The third gap of the optical superlattice 0.8 cos 2x − cos 4x

An atom on the infinite line has H = −d²/dx² + V with V = 0.8 cos 2x − cos 4x, of period π, in recoil units. Bound the gap between bands 3 and 4.

Bounds are rounded outwards (lower ones down, upper ones up). Percentages, and bounds on the gap for this V, come from the printed numbers.

V is even, so by Floquet theory gap n lies between the levels aₙ and bₙ that grow out of cos nx and sin nx. Here they are a₃ and b₃, of antiperiod π. Adding the amplitudes gives V ≥ v = −1.8.

a₃ is the second level among cos x, cos 3x, cos 5x, …, where
V cos x = 0.4 cos x − 0.1 cos 3x − 0.5 cos 5x
V cos 3x = −0.1 cos x + 0.4 cos 5x − 0.5 cos 7x
V cos 5x = −0.5 cos x + 0.4 cos 3x + 0.4 cos 7x − 0.5 cos 9x
Twice the mean of f(H − E)g, for f and g up to cos 5x, is the matrix

  [1.4 − E, −0.1, −0.5]
  [−0.1, 9 − E, 0.4]
  [−0.5, 0.4, 25 − E]

At E = 8.992 its pivots in Gaussian elimination (exact in sign) are −7.59, 0.00932 and −1.70. As two are negative, min–max gives a₃ < 8.992. On the omitted waves H − E ≥ q² + v − E, where q ≥ 7 is the wave number. So the Schur complement is at least the matrix minus Σ uuᵀ/(q² + v − E), with u each wave's column of couplings. For the lower bound take E = 8.984:

omitted | u | denominator
cos 7x | (0, −0.5, 0.4) | 49 − 1.8 − 8.984 = 38.216
cos 9x | (0, 0, −0.5) | 81 − 1.8 − 8.984 = 70.216

The entries that change are
(2, 2): 0.016 − 0.25/38.216 ≈ 0.0094582
(2, 3): 0.4 + 0.2/38.216 ≈ 0.4052334
(3, 3): 16.016 − 0.16/38.216 − 0.25/70.216 ≈ 16.0082528

The pivots become −7.58, 0.0108 and 0.304. As only one is negative, a₃ ≥ 8.984.

b₃ is the second level among sin x, sin 3x, sin 5x, …, where
V sin x = −0.4 sin x + 0.9 sin 3x − 0.5 sin 5x
V sin 3x = 0.9 sin x + 0.4 sin 5x − 0.5 sin 7x
V sin 5x = −0.5 sin x + 0.4 sin 3x + 0.4 sin 7x − 0.5 sin 9x
Up to sin 5x the matrix is

  [0.6 − E, 0.9, −0.5]
  [0.9, 9 − E, 0.4]
  [−0.5, 0.4, 25 − E]

At E = 9.088 its pivots are −8.49, 0.00743 and −0.265. As two are negative, b₃ < 9.088. For the lower bound take E = 9.081:

omitted | u | denominator
sin 7x | (0, −0.5, 0.4) | 49 − 1.8 − 9.081 = 38.119
sin 9x | (0, 0, −0.5) | 81 − 1.8 − 9.081 = 70.119

The entries that change are
(2, 2): −0.081 − 0.25/38.119 ≈ −0.0875584
(2, 3): 0.4 + 0.2/38.119 ≈ 0.4052467
(3, 3): 15.919 − 0.16/38.119 − 0.25/70.119 ≈ 15.9112373

The pivots become −8.48, 0.00795 and 0.337. As only one is negative, b₃ ≥ 9.081.

So 0.089 ≤ b₃ − a₃ ≤ 0.104. With other numbers of waves in each sector:

waves | a₃ | b₃ | uncertainty/gap | time
2 | [8.983, 9.002] | [9.080, 9.096] | 36% | 2 ms
3 | [8.9842, 8.9911] | [9.0811, 9.0879] | 14% | 2 ms
4 | [8.9845073, 8.9845124] | [9.0814663, 9.0814705] | 0.0096% | 2 ms
5 | [8.98450747, 8.98450786] | [9.08146645, 9.08146684] | 0.00080% | 2 ms

The gap therefore lies in [0.09695859, 0.09695937]. Against b₃ ≈ 9.081466, the upper bound from three waves, 9.087878, is 0.006412 too high and the lower one, 9.081166, is 0.000300 too low. Using the smallest denominator throughout would leave it 0.000302 too low. Aronszajn's projection of V − v on the same waves leaves it 0.000194 too low.

Perturbatively, a₃ − b₃ is about twice the amplitude for scattering from wave number −3 to 3. Keeping only forward steps:
−3 → −1 → 1 → 3: 0.4×0.4×0.4/(8×8) ≈ 0.00100
−3 → −1 → 3: 0.4×(−0.5)/8 ≈ −0.0250
−3 → 1 → 3: (−0.5)×0.4/8 ≈ −0.0250
Twice their sum is about −0.0980, which is 1.01 times the true value.

Changing one amplitude:

amplitude of cos 4x | a₃ − b₃
1 | [0.100, 0.101]
0 | [0.00199, 0.00200]
−0.5 | [−0.0478, −0.0477]
−1 | [−0.0970, −0.0969]
−2 | [−0.192, −0.191]
−3 | [−0.279, −0.278]

The change of sign proves that gap 3 closes for some amplitude between −0.5 and 0.